Thermal correlation of the spin-½ XY ferromagnet on the square lattice with two types of bond at T = 10

The infinite square lattice has sites A and B in each cell (x,y). With a bare letter meaning cell 0, the bonds of type 1 are the translates of A–B, A–B(−1,0) and A–B(0,−1); those of type 2 are the translates of A–B(−1,−1). Each site has Pauli matrices X, Y, Z, and H is the sum of −XᵢXⱼ − YᵢYⱼ over bonds of type 1 and −(1/4) XᵢXⱼ − (1/4) YᵢYⱼ over bonds of type 2. Bound ⟨X₁X₂⟩, where spin 1 is on A and spin 2 is on B, in any equilibrium state at temperature T = 10 that has all of H's symmetries.

Bounds are rounded outwards (lower ones down, upper ones up), unless marked "about". Gaps come from the printed numbers.

In equilibrium no local operator a can lower the free energy, which gives the energy–entropy balance ⟨a†[H,a]⟩/T ≥ ⟨a†a⟩ ln(⟨a†a⟩/⟨aa†⟩). The right side is convex, and so at least its tangent (1 + t)⟨a†a⟩ − c⟨aa†⟩ whenever c ≥ eᵗ.

Number the nearby sites 3 = B(−1,0), 4 = B(0,−1), 5 = B(−1,−1), 6 = A(1,0), 7 = A(0,1), 8 = A(1,1). Then [H, X₁] = 2iZ₁Y₂ + 2iZ₁Y₃ + 2iZ₁Y₄ + (1/2)iZ₁Y₅ and [H, Z₁] = 2iY₁X₂ − 2iX₁Y₂ + 2iY₁X₃ − 2iX₁Y₃ + 2iY₁X₄ − 2iX₁Y₄ + (1/2)iY₁X₅ − (1/2)iX₁Y₅, and so on. Symmetry, with complex conjugation, reduces the averages needed below to m₁ = ⟨X₁X₂⟩, m₂ = ⟨Z₁Z₂⟩, m₃ = ⟨X₁X₃⟩, m₄ = ⟨X₁X₅⟩, m₅ = ⟨X₂X₃⟩ and m₆ = ⟨X₂X₅⟩. Each inequality is scaled to whole numbers.

For a lower bound:
a = X₂ + X₁ − iY₁Z₂ − iZ₁Y₂ has ⟨a†a⟩ = 4 + 4m₂, ⟨aa†⟩ = 4 + 8m₁ − 4m₂ and ⟨a†[H,a]⟩ = −8 − 8m₂ + 32m₃ + 4m₄, and with t = 1/2, c = 5/3 gives −1 + 100m₁ − 101m₂ + 24m₃ + 3m₄ ≥ 0.
a = Z₂ − iX₁Y₂ + iY₁X₂ − Z₁ has ⟨a†a⟩ = 4 − 8m₁ − 4m₂, ⟨aa†⟩ = 4 + 8m₁ − 4m₂ and ⟨a†[H,a]⟩ = −16 + 32m₁ + 16m₂ + 32m₃ + 4m₄ − 32m₅ − 4m₆, and with t = 1/2, c = 5/3 gives −7 + 214m₁ + 7m₂ + 24m₃ + 3m₄ − 24m₅ − 3m₆ ≥ 0.
The positive operator (1 + X₂X₃)(1 − X₁X₃) gives 1 − m₁ − m₃ + m₅ ≥ 0.
Added with weights 1, 12, 278, these make 193 + 2390m₁ − 17m₂ + 34m₃ + 39m₄ − 10m₅ − 36m₆ ≥ 0. As no m exceeds 1 in size, m₁ ≥ −329/2390, about −0.138.

For an upper bound:
a = X₂ + X₁ + iY₁Z₂ + iZ₁Y₂ has ⟨a†a⟩ = 4 + 8m₁ − 4m₂, ⟨aa†⟩ = 4 + 4m₂ and ⟨a†[H,a]⟩ = 8 + 16m₁ − 8m₂ + 32m₃ + 4m₄ + 32m₅ + 4m₆, and with t = 1, c = 11/4 gives 19 − 72m₁ + 91m₂ + 16m₃ + 2m₄ + 16m₅ + 2m₆ ≥ 0.
a = Z₂ + iX₁Y₂ − iY₁X₂ − Z₁ has ⟨a†a⟩ = 4 + 8m₁ − 4m₂, ⟨aa†⟩ = 4 − 8m₁ − 4m₂ and ⟨a†[H,a]⟩ = 16 + 32m₁ − 16m₂ + 32m₃ + 4m₄ + 32m₅ + 4m₆, and with t = 1, c = 11/4 gives 23 − 174m₁ − 23m₂ + 16m₃ + 2m₄ + 16m₅ + 2m₆ ≥ 0.
The positive operator (1 − X₂X₃)(1 − X₁X₃) gives 1 + m₁ − m₃ − m₅ ≥ 0.
Added with weights 1, 4, 71, these make 182 − 697m₁ − m₂ + 9m₃ + 10m₄ + 9m₅ + 10m₆ ≥ 0. As no m exceeds 1 in size, m₁ ≤ 13/41, about 0.317.

Imposing this for every a on k connected sites, at 12 equally spaced t up to ±0.55, with stationarity and positive density matrices on k + 1 sites, is a semidefinite program. Gaps are relative to a 14-site cluster's uncertified 0.099.
k | shapes of k sites | unknown averages | m₁ ≥ | m₁ ≤ | gap | time
1 | 1 | 6 | −1.000 | 1.000 | 2020% | 0.1 s
2 | 3 | 12 | 0.038 | 0.154 | 117% | 0.3 s
3 | 4 | 169 | 0.065 | 0.131 | 67% | 4 s

At k = 3, the range is [−1.000, 1.000] without the balance inequalities, [0.057, 0.247] with only the negative t, [0.056, 0.132] with only the positive t, and [0.064, 0.134] with four t up to ±0.45. Leaving out stationarity changes neither end by as much as 0.001. At other temperatures, with the t spaced to suit, it is [0.023, 0.027] at T = 40, [0.042, 0.057] at T = 20, [0.053, 0.341] at T = 5 and [−0.047, 0.684] at T = 5/2.